BC₃²²⁺ as a rhombus: a lower bound from the local energy of a combination of Slater functions

An electron moves around these fixed nuclei, with positions (x, y, z) in bohr:
  1: charge 5 at (0.234, 0, 0)
  2: charge 6 at (−0.184, 0, 0)
  3: charge 6 at (0.025, 0.12, 0)
  4: charge 6 at (0.025, −0.12, 0)
E is the ground-state energy. In atomic units, without the constant repulsion between the nuclei, H = −∇²/2 + V, where V is the sum over the nuclei of −(charge)/(distance from the nucleus). Write Δ for ∇².
A variational calculation with many Gaussians gives E ≈ −94.7 (computed). The task is to prove a lower bound without a basis set.

Terms that are alike share a coefficient, and are written as sums:
  Σ is over all the nuclei
  Σ_A is over nucleus 1
  Σ_B is over nucleus 2
  Σ_C is over nuclei 3 and 4
  Σ_K is over the pairs (1, 3) and (1, 4), 0.24 apart
  Σ_L is over the pairs (2, 3) and (2, 4), 0.24 apart
  Σ_M is over the pair (3, 4), 0.24 apart
  Σ_U is over the triple (2, 3, 4)
Inside a sum, a, b and d are the electron's distances from the first, second and third nucleus. So |∇a| = 1 and Δa = 2/a, and c = ∇a·∇b is the cosine of the angle between the directions to the two nuclei. Also r² = x² + y² + z².

For a positive function P, which may have cusps but no kink across a surface, the local energy of φ = P is
  W = Hφ/φ = V − ΔP/(2P).
For any state ψ, integration by parts gives ⟨ψ|H − W|ψ⟩ = ∫|∇ψ − ψ∇φ/φ|²/2 ≥ 0, so E ≥ inf W (Barta's inequality). If P is a linear combination of fixed functions, W ≥ a given bound is one linear constraint on the coefficients for each point, so the best bound comes from linear programs, and needs no integrals. Only a few constraints are active. Adding a multiple of f to P changes W at the rate ((V − W)f − Δf/2)/P. The sum of these rates, weighted by the active constraints' Lagrange multipliers, is the rate at which the best bound starts to change, so it gives the coefficient's sign. The exception is an f that outgrows P far away, as a negative coefficient would then make P negative. Limits are for ε → 0⁺. Where W diverges, the constraint is that its leading coefficient is not negative, and the rates are those of that coefficient. The rates use the printed coefficients. Multipliers and optimized values are only computed. The multipliers add up to 1, apart from those where W diverges, and negligible ones are left out. “Proved” means that P > 0 and W ≥ the bound were verified for all configurations by interval arithmetic on boxes, with 1/r as a coordinate far away, and with each pole bounded through its coefficient. Proved bounds are rounded down, and the gaps and their percentages come from the bounds and E as printed.

Far away, W tends to −k²/2 if P falls off as exp(−kr), so the bound can only approach E if k ≤ √(−2E) ≈ 13.8. Start with equal orbitals on all the nuclei, P = Σ(exp(−11a)). At a nucleus, W has a pole with coefficient 11/P minus the charge. For one nucleus of each kind:
  nucleus 1: P ≈ 1.151, coefficient 4.557
  nucleus 2: P ≈ 1.151, coefficient 3.557
  nucleus 3: P ≈ 1.213, coefficient 3.068
No pole is negative, and E ≥ −133 is proved, which leaves a gap of 38 to the computed E. W is lowest at (−0.01, 0, 0), 0.13 from nuclei 3 and 4, which is constraint (1).

Each new term comes from a scan of simple ones, with exponents and constants sized from the variational calculation. Every candidate in turn is added, with all the coefficients roughly optimized, and is set aside if that fails or makes them very large. One of the rest is picked by how close its bound comes to the computed E, with a penalty for a long formula. The other candidates shown are sampled afterwards, favouring those that gain, but leaving out any that beat it or nearly tie. Pairs of the candidates shown are tried too, though some may be skipped. A pair is kept only if it looks clearly better than those tried that include the term picked and have no tiny coefficient. The search also tries dropping a term that it added earlier. These tries are reported only when they are adopted.

Round 1. About 110 candidates are tried for a term βf, including these:
  f = exp(−20√(0.1 + r²)), Δf = (400r²/(0.1 + r²) + 20r²/((0.1 + r²)√(0.1 + r²)) − 60/√(0.1 + r²)) exp(−20√(0.1 + r²)).
  f = Σ_K(ab exp(−10a − 10b)), Δf = Σ_K((2a/b + 2b/a − 20a(2 + c) − 20b(2 + c) + 2c + 200ab(1 + c)) exp(−10a − 10b)).
  f = Σ_M(exp(−5.5a − 5.5b)), Δf = Σ_M((−11/a − 11/b + 60.5(1 + c)) exp(−5.5a − 5.5b)).
  f = Σ_A(exp(−11a)/(0.5 + a)), Δf = Σ_A((−22/(a(0.5 + a)) + 121/(0.5 + a) − 2/(a(0.5 + a)²) + 22/(0.5 + a)² + 2/(0.5 + a)³) exp(−11a)).
  f = Σ_K((a + b) exp(−5.5a − 5.5b)), Δf = Σ_K((2/a − 11(a + b)/a + 2/b − 11(a + b)/b − 22(1 + c) + 60.5(1 + c)(a + b)) exp(−5.5a − 5.5b)). It outgrows P far away, so β ≥ 0.
  f = Σ_M((a − b)² exp(−5.5a − 5.5b)), Δf = Σ_M((4(a − b)/a − 11(a − b)²/a − 4(a − b)/b − 11(a − b)²/b + 4(1 − c) + 60.5(1 + c)(a − b)²) exp(−5.5a − 5.5b)).
With all the coefficients optimized again:
  f | rate at (1) | best β | bound
  exp(−20√(0.1 + r²)) | 0.19 | 360 | −108
  Σ_K(ab exp(−10a − 10b)) | 0.083 | 120 | −127
  Σ_M(exp(−5.5a − 5.5b)) | 23 | 2.3 | −119
  Σ_A(exp(−11a)/(0.5 + a)) | −5.7 | −0.33 | −131
  Σ_K((a + b) exp(−5.5a − 5.5b)) | 2.0 | 6.3 | −127
  Σ_M((a − b)² exp(−5.5a − 5.5b)) | −1.3 | −22 | −116
Keep exp(−20√(0.1 + r²)), so that P = Σ(exp(−11a)) + β exp(−20√(0.1 + r²)).
With β = 360, E ≥ −108 is proved, which leaves a gap of 13.
At the optimum, the active constraints are:
  (1) (0.13, 0.05, 0), 0.12 from nucleus 1: multiplier 0.65
  (2) (0.027, 0.076, 0), 0.044 from nucleus 3: multiplier 0.35

Round 2. About 110 candidates are tried for a term γf, including these:
  f = Σ_L(exp(−5.5a − 5.5b)/(a + b)), Δf = Σ_L((−11/(a(a + b)) − 11/(b(a + b)) + 60.5(1 + c)/(a + b) − 2/(a(a + b)²) − 2/(b(a + b)²) + 22(1 + c)/(a + b)² + 4(1 + c)/(a + b)³) exp(−5.5a − 5.5b)).
  f = Σ_K(ab exp(−5.5a − 5.5b)), Δf = Σ_K((2a/b + 2b/a − 11a(2 + c) − 11b(2 + c) + 2c + 60.5ab(1 + c)) exp(−5.5a − 5.5b)). It outgrows P far away, so γ ≥ 0.
  f = Σ_C(exp(−20a)), Δf = Σ_C((400 − 40/a) exp(−20a)).
  f = Σ_L(ab exp(−10a − 10b)), Δf = Σ_L((2a/b + 2b/a − 20a(2 + c) − 20b(2 + c) + 2c + 200ab(1 + c)) exp(−10a − 10b)).
  f = Σ_A(exp(−11a)/(0.2 + a)), Δf = Σ_A((−22/(a(0.2 + a)) + 121/(0.2 + a) − 2/(a(0.2 + a)²) + 22/(0.2 + a)² + 2/(0.2 + a)³) exp(−11a)).
  f = Σ_M(exp(−5.5a − 5.5b)).
  f = Σ_K(exp(−10a − 10b)), Δf = Σ_K((−20/a − 20/b + 200 + 200c) exp(−10a − 10b)).
With all the coefficients optimized again:
  f | rates at (1), (2) | weighted sum | best γ | bound
  Σ_L(exp(−5.5a − 5.5b)/(a + b)) | −19, 23 | −4.3 | no gain (meaning under about 1% of what is left to gain)
  Σ_K(ab exp(−5.5a − 5.5b)) | −0.085, −0.85 | −0.35 | no gain
  Σ_C(exp(−20a)) | −8.1, 39 | 8.4 | 0.14 | −107.1
  Σ_L(ab exp(−10a − 10b)) | −0.0062, −0.14 | −0.053 | −52 | −105.8
  Σ_A(exp(−11a)/(0.2 + a)) | −13, −21 | −16 | −0.035 | −107.6
  Σ_M(exp(−5.5a − 5.5b)) | 1.6, 8.3 | 3.9 | 0.39 | −107.0
  Σ_K(exp(−10a − 10b)) | 12, 3.5 | 9.0 | 0.44 | −106.2
Some of their pairs, including the one that looked best, as γf + δg:
  f | g | best γ, δ | bound
  Σ_L(ab exp(−10a − 10b)) | Σ_M(exp(−5.5a − 5.5b)) | −49, 0.32 | −105.5
  Σ_L(exp(−5.5a − 5.5b)/(a + b)) | Σ_L(ab exp(−10a − 10b)) | 0.0019, −54 | −105.8
  Σ_L(exp(−5.5a − 5.5b)/(a + b)) | Σ_K(exp(−10a − 10b)) | 0.14, 1.6 | −103.3
  Σ_L(ab exp(−10a − 10b)) | Σ_K(exp(−10a − 10b)) | −34, 0.35 | −105.1
Keep Σ_L(exp(−5.5a − 5.5b)/(a + b)) and Σ_K(exp(−10a − 10b)), so that P = Σ(exp(−11a)) + β exp(−20√(0.1 + r²)) + γ Σ_L(exp(−5.5a − 5.5b)/(a + b)) + δ Σ_K(exp(−10a − 10b)).
With δ = 1.6, γ = 0.13 and β = 400, E ≥ −103.4 is proved, which leaves a gap of 8.7.
At the optimum, the active constraints are:
  (1) (0.027, 0.061, 0), 0.059 from nucleus 3: multiplier 0.61
  (2) (0.18, 0.08, 0.19), 0.21 from nucleus 1: multiplier 0.39

Round 3. About 110 candidates are tried for a term ηf, including these:
  f = Σ_K(exp(−2.2a − 8.8b)), Δf = Σ_K((−4.4/a − 17.6/b + 4.84(17 + 8c)) exp(−2.2a − 8.8b)).
  f = Σ_M(b exp(−11a) + a exp(−11b)), Δf = Σ_M((2/b − 22b/a + 121b − 22c) exp(−11a) + (2/a − 22a/b + 121a − 22c) exp(−11b)). It outgrows P far away, so η ≥ 0.
  f = Σ_M((a² − b²) exp(−20a) + (b² − a²) exp(−20b)), Δf = Σ_M((−120a + 40b²/a + 400a² − 400b² + 80bc) exp(−20a) + (40a²/b − 120b − 400a² + 80ac + 400b²) exp(−20b)).
  f = Σ_U(exp(−3.7a − 3.7b − 3.7d)).
  f = Σ_L(exp(−11a)/(0.5 + b)), Δf = Σ_L((−22/(a(0.5 + b)) + 121/(0.5 + b) − 2/(b(0.5 + b)²) + 22c/(0.5 + b)² + 2/(0.5 + b)³) exp(−11a)).
  f = Σ_K(exp(−15a − 15b)), Δf = Σ_K((−30/a − 30/b + 450 + 450c) exp(−15a − 15b)).
With all the coefficients optimized again:
  f | rates at (1), (2) | weighted sum | best η | bound
  Σ_K(exp(−2.2a − 8.8b)) | 4.0, 4.7 | 4.3 | 0.98 | −100.6
  Σ_M(b exp(−11a) + a exp(−11b)) | −5.2, 1.4 | −2.6 | no gain
  Σ_M((a² − b²) exp(−20a) + (b² − a²) exp(−20b)) | 1.5, 0.12 | 0.96 | 2.2 | −101.1
  Σ_U(exp(−3.7a − 3.7b − 3.7d)) | 1.1, 0.42 | 0.83 | 1.8 | −102.4
  Σ_L(exp(−11a)/(0.5 + b)) | −12, −1.6 | −7.9 | −0.15 | −102.1
  Σ_K(exp(−15a − 15b)) | 0.495, −0.781 | −0.0026 | no gain
Keep Σ_K(exp(−2.2a − 8.8b)), so that P = Σ(exp(−11a)) + β exp(−20√(0.1 + r²)) + γ Σ_L(exp(−5.5a − 5.5b)/(a + b)) + δ Σ_K(exp(−10a − 10b)) + η Σ_K(exp(−2.2a − 8.8b)).
With η = 1, δ = 1.3, γ = 0.2 and β = 520, E ≥ −100.7 is proved, which leaves a gap of 6.0.
At the optimum, the active constraints are:
  (1) (−0.19, 0.16, 0), 0.16 from nucleus 2: multiplier 0.562
  (2) (0.023, 0.058, 0), 0.062 from nucleus 3: multiplier 0.43
  (3) (−0.16, 0, 0.09), 0.093 from nucleus 2: multiplier 0.004
  (4) (0.19, 0, 0.17), 0.18 from nucleus 1: multiplier 0.004

Round 4. So far k = 11. Try other values in P = Σ(exp(−ka)) + β exp(−20√(0.1 + r²)) + γ Σ_L(exp(−0.5ka − 0.5kb)/(a + b)) + δ Σ_K(exp(−10a − 10b)) + η Σ_K(exp(−0.2ka − 0.8kb)), optimizing the coefficients for each:
  k = 9.9: −102.2
  k = 11: −100.6
  k = 12: −104.8
  k = 13: −111.5
So k stays at 11.

Round 5. About 100 candidates are tried for a term ζf, including these:
  f = Σ_L((a² − b²) exp(−30a)), Δf = Σ_L((−180a + 60b²/a + 900a² − 900b² + 120bc) exp(−30a)).
  f = Σ_M((a² − b²) exp(−20a) + (b² − a²) exp(−20b)).
  f = Σ_B(a² exp(−20a)), Δf = Σ_B((6 − 120a + 400a²) exp(−20a)).
  f = Σ_B(a² exp(−11a)), Δf = Σ_B((6 − 66a + 121a²) exp(−11a)). It outgrows P far away, so ζ ≥ 0.
  f = Σ_L(exp(−15a − 15b)), Δf = Σ_L((−30/a − 30/b + 450 + 450c) exp(−15a − 15b)).
With all the coefficients optimized again:
  f | rates at (1), (2), (3), (4) | weighted sum | best ζ | bound
  Σ_L((a² − b²) exp(−30a)) | 0.40, 0.0012, 1.1, −0.00036 | 0.23 | 0.93 | −100.4
  Σ_M((a² − b²) exp(−20a) + (b² − a²) exp(−20b)) | 0.12, 1.0, 0.071, 0.072 | 0.50 | 2.4 | −99.5
  Σ_B(a² exp(−20a)) | 0.11, −0.017, 0.083, −0.0046 | 0.055 | 14 | −100.5
  Σ_B(a² exp(−11a)) | 0.26, −0.093, −0.21, 0.044 | 0.11 | no gain
  Σ_L(exp(−15a − 15b)) | −0.77, 0.23, −0.77, −0.040 | −0.34 | −3.7 | −100.1
Keep Σ_M((a² − b²) exp(−20a) + (b² − a²) exp(−20b)), so that P = Σ(exp(−11a)) + β exp(−20√(0.1 + r²)) + γ Σ_L(exp(−5.5a − 5.5b)/(a + b)) + δ Σ_K(exp(−10a − 10b)) + η Σ_K(exp(−2.2a − 8.8b)) + ζ Σ_M((a² − b²) exp(−20a) + (b² − a²) exp(−20b)).
With ζ = 2.4, η = 0.7, δ = 0.7, γ = 0.11 and β = 420, E ≥ −99.6 is proved, which leaves a gap of 4.9.

In all, P = Σ(exp(−11a)) + 420 exp(−20√(0.1 + r²)) + 0.11 Σ_L(exp(−5.5a − 5.5b)/(a + b)) + 0.7 Σ_K(exp(−10a − 10b)) + 0.7 Σ_K(exp(−2.2a − 8.8b)) + 2.4 Σ_M((a² − b²) exp(−20a) + (b² − a²) exp(−20b))
gives E ≥ −99.6. The gap is 5.2% of the binding energy, −E.